A particle in a convex heptagon

The vertices are A(0, 0), B(2, 0), C(4, 1), D(4, 2), E(2, 3), F(1, 3) and G(0, 2). Bound the lowest eigenvalue λ of the continuum −∇² with hard walls.

Bounds are rounded outwards (lower ones down, upper ones up), and mean energies are rounded up. Gaps and errors come from the printed bounds.

Each side has a linear function d that vanishes on it, and a point's distance from it is d/|∇d|.

side | function | length | value at (3/2, 3/2) | length/distance
AB | d₁ = y | 2 | 3/2 | 4/3
BC | d₂ = 2y + 2 − x | √5 | 7/2 | 10/7
CD | d₃ = 4 − x | 1 | 5/2 | 2/5
DE | d₄ = 8 − x − 2y | √5 | 7/2 | 10/7
EF | d₅ = 3 − y | 1 | 3/2 | 2/3
FG | d₆ = x + 2 − y | √2 | 2 | 1
GA | d₇ = x | 2 | 3/2 | 4/3

The area is S = 9.5, the perimeter P = 11.886, and the last column adds up to Q = 7.5905. As d₁ + d₅ = 3, the inradius is R ≤ 3/(1 + 1) ≤ 1.500. With j = 2.4048255… the first zero of J₀, the classical inequalities for convex regions give:

name | inequality | bound
Hersch | λ ≥ (π/2R)² | 1.096
Makai | λ ≥ (πP/4S)² | 0.9656
Faber–Krahn | λ ≥ πj²/S | 1.912
Pólya–Szegő | λ ≤ j²Q/2S | 2.311
Pólya | λ ≤ (πP/2S)² | 3.863

Next, |∇ψ|² = (∂yψ)² + (∂xψ)². The longest chords in these directions are 3×(0, 1) (between F and (1, 0)) and 4×(1, 0) (between G and D). On a chord t×v, the squared derivative along v costs at least π²/t², so λ ≥ π²(1/9 + 1/16) ≥ 1.713.

Barta's bound is the infimum of −∇²φ/φ for a positive φ. With φ = d₁^0.6 d₂^0.4 d₃^0.8 d₄^0.4 d₅^0.6 d₆^0.3 d₇^0.8 that ratio is

0.24/d₁² + 1.2/d₂² + 0.16/d₃² + 1.2/d₄² + 0.24/d₅² + 0.42/d₆² + 0.16/d₇² − 0.96/(d₁d₂) + 0.96/(d₁d₄) + 0.72/(d₁d₅) + 0.36/(d₁d₆) − 0.64/(d₂d₃) + 0.96/(d₂d₄) + 0.96/(d₂d₅) + 0.72/(d₂d₆) + 0.64/(d₂d₇) − 0.64/(d₃d₄) + 0.48/(d₃d₆) + 1.28/(d₃d₇) − 0.96/(d₄d₅) − 0.24/(d₄d₆) + 0.64/(d₄d₇) − 0.36/(d₅d₆) − 0.48/(d₆d₇).

Exact Bernstein coefficients on 10 triangles show it to be at least 1.41. At (1.8, 1.7), where d = (1.7, 3.6, 2.2, 2.8, 1.3, 2.1, 1.8), it is 1.420. This bound is below Faber–Krahn's.

Crouzeix–Raviart elements prove λ₂ ≥ 4.48, so Temple's bound is mean − variance/(4.48 − mean). The trial states are d₁d₂d₃d₄d₅d₆d₇ times a polynomial. The mean energy and variance below belong to the polynomial that is best for Temple, and Rayleigh's upper bound has its own.

degree | terms | mean | variance | Temple | Rayleigh | gap/Rayleigh | time
0 | 1 | 2.357 | 3.463 | 0.725 | 2.357 | 69% | 6 ms
1 | 3 | 2.295 | 3.2755 | 0.795 | 2.287 | 65% | 9 ms
2 | 6 | 2.193 | 2.7264 | 1.000 | 2.161 | 54% | 10 ms
4 | 15 | 2.197 | 2.112 | 1.271 | 2.122 | 40% | 20 ms
6 | 28 | 2.2064 | 1.72 | 1.449 | 2.110 | 31% | 40 ms
8 | 45 | 2.2018 | 1.4374 | 1.570 | 2.1059 | 25% | 60 ms

Lehmann–Goerisch with 746 quintic finite-element functions gives 2.102402 ≤ λ ≤ 2.102407. Measured from the latter, Temple's error at degree 8 is about 150 times Rayleigh's. At E, with 153.4°, ψ grows as r^1.17, but these polynomials as r².